The one-dimensional soft-Coulomb model of H₄²⁺

Two electrons on a continuous line repel by w(r) = 1/√(r² + 1), in atomic units. Fixed nuclei of charges 1, 1, 1 and 1 at x = −4, −1, 1.5 and 4 attract each with v(x) = −1/√((x + 4)² + 1) − 1/√((x + 1)² + 1) − 1/√((x − 1.5)² + 1) − 1/√((x − 4)² + 1). E is the lowest singlet, and E′ the lowest triplet. Nuclear repulsion is not included.

Bounds, including those on v, orbital energies and Onsager's cost, are rounded outwards (lower ones down, upper ones up). Gaps come from the printed numbers.

Cutting the line at ±10 with Neumann conditions can only lower E, and v ≥ −0.444 outside. With one or two electrons out there, their repulsion dropped and the rest bounded as below, the energy is at least −1.732 − 0.444 = −2.176 or −2 × 0.444 = −0.888. So a lower bound for |x| < 10 holds on the whole line, up to −2.176.

At the nuclei, v(−4) = −1 − 1/√10 − 1/√31.25 − 1/√65 = −1.619, v(−1) = −1/√10 − 1 − 1/√7.25 − 1/√26 = −1.884, v(1.5) = −1/√31.25 − 1/√7.25 − 1 − 1/√7.25 = −1.922 and v(4) = −1/√65 − 1/√26 − 1/√7.25 − 1 = −1.692. Inside the cuts, orbitals 1 to 4 have energies of at least −1.732, −1.524, −1.323, −1.134. Dropping w gives E ≥ −2 × 1.732 = −3.464.

Onsager: w is positive definite, so the two electrons with countercharges 0.3, 0.6, 0.6 and 0.3 at −4, −1, 1.5 and 4 have energy ≥ 0, self-terms included. In place of their repulsion, v becomes −0.7/√((x + 4)² + 1) − 0.4/√((x + 1)² + 1) − 0.4/√((x − 1.5)² + 1) − 0.7/√((x − 4)² + 1), at a cost of ½(2 + 0.3² + 0.6² + 0.6² + 0.3²)w(0) + 0.54w(2.5) + 0.18w(3) + 0.18w(5) + 0.18w(5.5) + 0.09w(8) ≤ 1.787. The new levels inside the cuts give E ≥ −2 × 0.864 − 1.787 = −3.515, worse than dropping w.

A preliminary trial state gives E ≤ −3. Bazley's inequality w ≥ P[P(w + c)⁻¹P]⁻¹P − c holds for any projection P and shift c > 0. If P keeps the orbital products with energy under the cutoff −3 + c, all others stay at or above −3, and a finite matrix gives the bound. For the orbitals (1,1) alone, ⟨w⟩ ≈ 0.590 would become 1/1.688 − 0.1 ≈ 0.492 at c = 0.1. The cutoff −2.9 keeps (1,1), (1,2), (1,3) and (2,2), where 1/(w + 0.1) ≈ [[1.688, −0.049, 0.435, −0.457], [−0.049, 1.697, −0.215, 0.070], [0.435, −0.215, 2.456, −0.615], [−0.457, 0.070, −0.615, 2.345]]. From unrounded entries and orbital energies, H becomes [[−2.919, 0.003, −0.088, 0.102], [0.003, −2.759, 0.051, −0.004], [−0.088, 0.051, −2.701, 0.100], [0.102, −0.004, 0.100, −2.674]], which gives −3.006. The best trial state's main configurations in the first eight orbitals have these uncertified weights.
orbitals | energy | in that matrix's lowest state | in the best trial state
(1,1) | −2 × 1.732 = −3.464 | 0.7045 | 0.6850
(1,3) | −1.732 − 1.323 = −3.055 | 0.1458 | 0.1549
(2,2) | −2 × 1.524 = −3.048 | 0.1407 | 0.1483
(1,2) | −1.732 − 1.524 = −3.256 | 0.0090 | 0.0096
(1,4) | −1.732 − 1.134 = −2.866 | left out | 0.0012
(2,4) | −1.524 − 1.134 = −2.658 | left out | 0.0003
(3,3) | −2 × 1.323 = −2.646 | left out | 0.0002
all others | – | under 0.0005 | 0.0005

Rayleigh–Ritz with walls at ±10 gives upper bounds, and gaps are relative to w's effect, 0.460.
c | cutoff | Neumann states | lower | upper | gap | time
0.1 | −2.9 | 4 | −3.0057 | −3.0030 | 0.59% | 20 ms
0.7 | −2.3 | 12 | −3.00464 | −3.00400 | 0.14% | 20 ms
1.5 | −1.5 | 33 | −3.00448 | −3.00431 | 0.037% | 30 ms
3 | 0 | 86 | −3.004428 | −3.004397 | 0.0067% | 30 ms
10 | 7 | 322 | −3.0044193 | −3.0044176 | 0.00037% | 0.11 s
So −3.0044193 ≤ E ≤ −3.0044176. The trial state has ⟨w⟩ ≈ 0.329 and largest natural occupations 1.676, 0.304, 0.020, under 0.001, with 0.24, 0.70, 0.70 and 0.36 electrons nearest to x = −4, −1, 1.5 and 4.

The same method encloses the other state.
state | bound without w (inside the cuts) | main orbitals and weight | lower | upper | minus E
lowest triplet | −3.256 | (1,2), 92% | −2.9684961 | −2.9684940 | [0.0359215, 0.0359253]

Moving the four nuclei gives:
spacings | nuclear repulsion | that plus E | E′ − E
2, 1.5, 1.5 | 2.3437 | [−1.40638, −1.40637] | [0.15789, 0.15792]
2.5, 2, 2 | 1.8773 | [−1.44978, −1.44977] | [0.07506, 0.07508]
3, 2.5, 2.5 | 1.55804543 | [−1.4463739, −1.4463721] | [0.0359215, 0.0359253]
3.5, 3, 3 | 1.3283 | [−1.42457, −1.42456] | [0.01766, 0.01768]
4.5, 4, 4 | 1.0226 | [−1.37039, −1.37038] | [0.00466, 0.00470]
So along this path the total has a local minimum between (2, 1.5, 1.5) and (3, 2.5, 2.5).